Delsarte–Yudin bounds for 38 axes on ℝP³ with the Coulomb repulsion 1/r

N = 38 undirected axes in ℝ⁴ act as classical particles. Two at an angle θ have the distance r = sin θ. (As unit quaternions they are orientations of a rigid body, and θ is half the rotation angle.) The energy E sums 1/r over all 703 pairs, and E₀ is its minimum.

Bounds are rounded outwards (lower ones down, upper ones up). Gaps come from the printed bounds, and shares of the gap are rounded so that they add up.

With t = cos²θ, a pair has f(t) = 1/(1 − t)^(1/2). The zonal polynomials of ℝP³ are P₁ = (4t − 1)/3, P₂ = (16t² − 12t + 1)/5, P₃ = (64t³ − 80t² + 24t − 1)/7, P₄ = (256t⁴ − 448t³ + 240t² − 40t + 1)/9, P₅ = (1024t⁵ − 2304t⁴ + 1792t³ − 560t² + 60t − 1)/11, … By the addition theorem, each structure factor S_k = 1 + (1/19) Σ_pairs P_k(t) is a sum of squares. For h = Σ c_k P_k,
E = 722 c₀ − 19 h(1) + Σ_pairs (f − h) + 19 Σ_(k≥1) c_k S_k,
so E₀ ≥ 722 c₀ − 19 h(1) if h ≤ f and c₁, c₂, … ≥ 0.

Where should h touch f? The uniform moments are ⟨t^j⟩ = 1/4, 1/8, 5/64, 7/128, 21/512, … If S₁ to S_m vanished, a particle's 37 partners would have Σ t^j = 38⟨t^j⟩ − 1 = 17/2, 15/4, 63/32, 69/64, 143/256, … up to j = m. Rule m, the Gauss or Radau quadrature for these sums, puts w partners at each root t of a polynomial. As f's derivatives are nonnegative, its Hermite interpolant there is an h ≤ f. Each has c_k ≥ 0, and proves E₀ ≥ 19 Σ w f. The last column is the rule's own 1 + Σ w P_(m+1)(t), which no real configuration can make negative. All entries are calculated from the unrounded t and w.
m | polynomial | t (w) | f(t) | lower bound | S_(m+1)
1 | 74t − 17 | 0.230 (37) | 1.139 | 801.0 | −5.8
2 | t(34t − 15) | 0 (17.73), 15/34 (19.27) | 1.000, 1.338 | 826.62 | −2.9
3 | 224t² − 138t + 9 | 0.074 (24.69), 0.542 (12.31) | 1.039, 1.478 | 833.079 | −0.45
4 | t(48t² − 32t + 3) | 0 (6.33), 0.113 (19.24), 0.554 (11.43) | 1.000, 1.062, 1.497 | 833.480 | 3.5
At m = 5, 96t³ + 160t² − 132t + 9 has a root outside (0, 1). Rule 4 has S₆ = 0.97, S₇ = −1.1, S₈ = 2.3, S₉ = 0.49, S₁₀ = 2.2.

For an explicit h of degree 4, round the nodes to 0, 0.1, 0.1, 0.55, 0.55 (doubled where h is tangent). Calculated unrounded and shown to 6 decimals, f's divided differences are
order 0: 1, 1.054093, 1.054093, 1.490712, 1.490712
order 1: 0.540926, 0.585607, 0.970265, 1.656347
order 2: 0.446814, 0.854797, 1.524625
order 3: 0.741786, 1.488508
order 4: 1.357677
h = 1 + 0.540926t + 0.446814t(t − 0.1) + 0.741786t(t − 0.1)² + 1.357677t(t − 0.1)²(t − 0.55)
= 1 + 0.496195t + 0.461378t² − 0.276472t³ + 1.357677t⁴
= 1.23437 + 0.960523 P₁ + 0.566526 P₂ + 0.229629 P₃ + 0.047731 P₄.
Here f − h = t(t − 0.1)²(t − 0.55)² f⁽⁵⁾(ξ)/120 ≥ 0, h(1) = 3.03878 and E₀ ≥ 833.47.

Rule 4 violates S₇ ≥ 0. Linear programs go further, with h ≤ f proved in interval arithmetic.
degree | k > 4 held at S_k ≈ 0 | nearest shells t (w) with w ≥ 0.01, uncertified | lower bound | next S_k ≤ −0.002 (k ≤ 18) | seconds
7 | 7 | 0.036 (14.08), 0.149 (11.69), 0.556 (11.23) | 833.512 | S₁₅ = −0.15 | 0.06
15 | 7, 15 | 0.075 (2.25), 0.152 (10.91), 0.556 (11.23) | 833.513 | – | 0.07

The best of 1000 numerical descents has, numerically, 5 kinds of site (12 + 12 + 6 + 4 + 4), with t from 0.002 to 0.595. Its verified energy gives 833.513 ≤ E₀ ≤ 833.821. Random positions average 895.09, so the correlation energy (the amount that the upper bound saves) is 61.27. Relative to the correlation energy, the gap is 54% at degree 1, 12% at 2, 1.2% at 3, 0.56% at 4, 0.50% at 7 and 0.50% at 15.

Of the remaining gap of 0.308, Σ (f − h) supplies 21.6% (all shares are uncertified, and from unrounded values). Here the trial's pairs are assigned to the relaxed optimum's nearest shell in t:
r | partners, relaxed | partners, trial | share of gap
0.666 | 11.2 | 11.37 | 19.0%
0.921 | 10.9 | 7.26 | 2.0%
0.962 | 2.25 | 9.53 | under 0.1%
0.983 | 12.6 | 8.84 | 0.6%
The S_k supply 78.4%, with 1.1% from those that the next table leaves out. Forbidding P_k at degree 15 adds the last column to the relative gap. A 0 means zero within the solvers' tolerance.
k | c_k | relaxed S_k | trial S_k | share of gap | loss
1 | 0.968 | 0 | 4.0×10⁻⁸ | under 0.1% | 187%
2 | 0.579 | 0 | 0.0027 | 9.7% | 47%
3 | 0.243 | 0 | 0.021 | 31.9% | 11%
4 | 0.0553 | 0 | 0.099 | 33.9% | 0.30%
5 | 0 | 3.6 | 3.3 | 0% | 0
6 | 0 | 0.47 | 0.49 | 0% | 0
7 | 0.00200 | 0 | 0.15 | 1.8% | 0.053%

No slack term can exceed the gap, so a ground state has every r ≥ 0.37 (by interval bounds on the last f − h; the trial's least is 0.636) and S₁ ≤ 0.308/(19c₁) ≤ 0.017.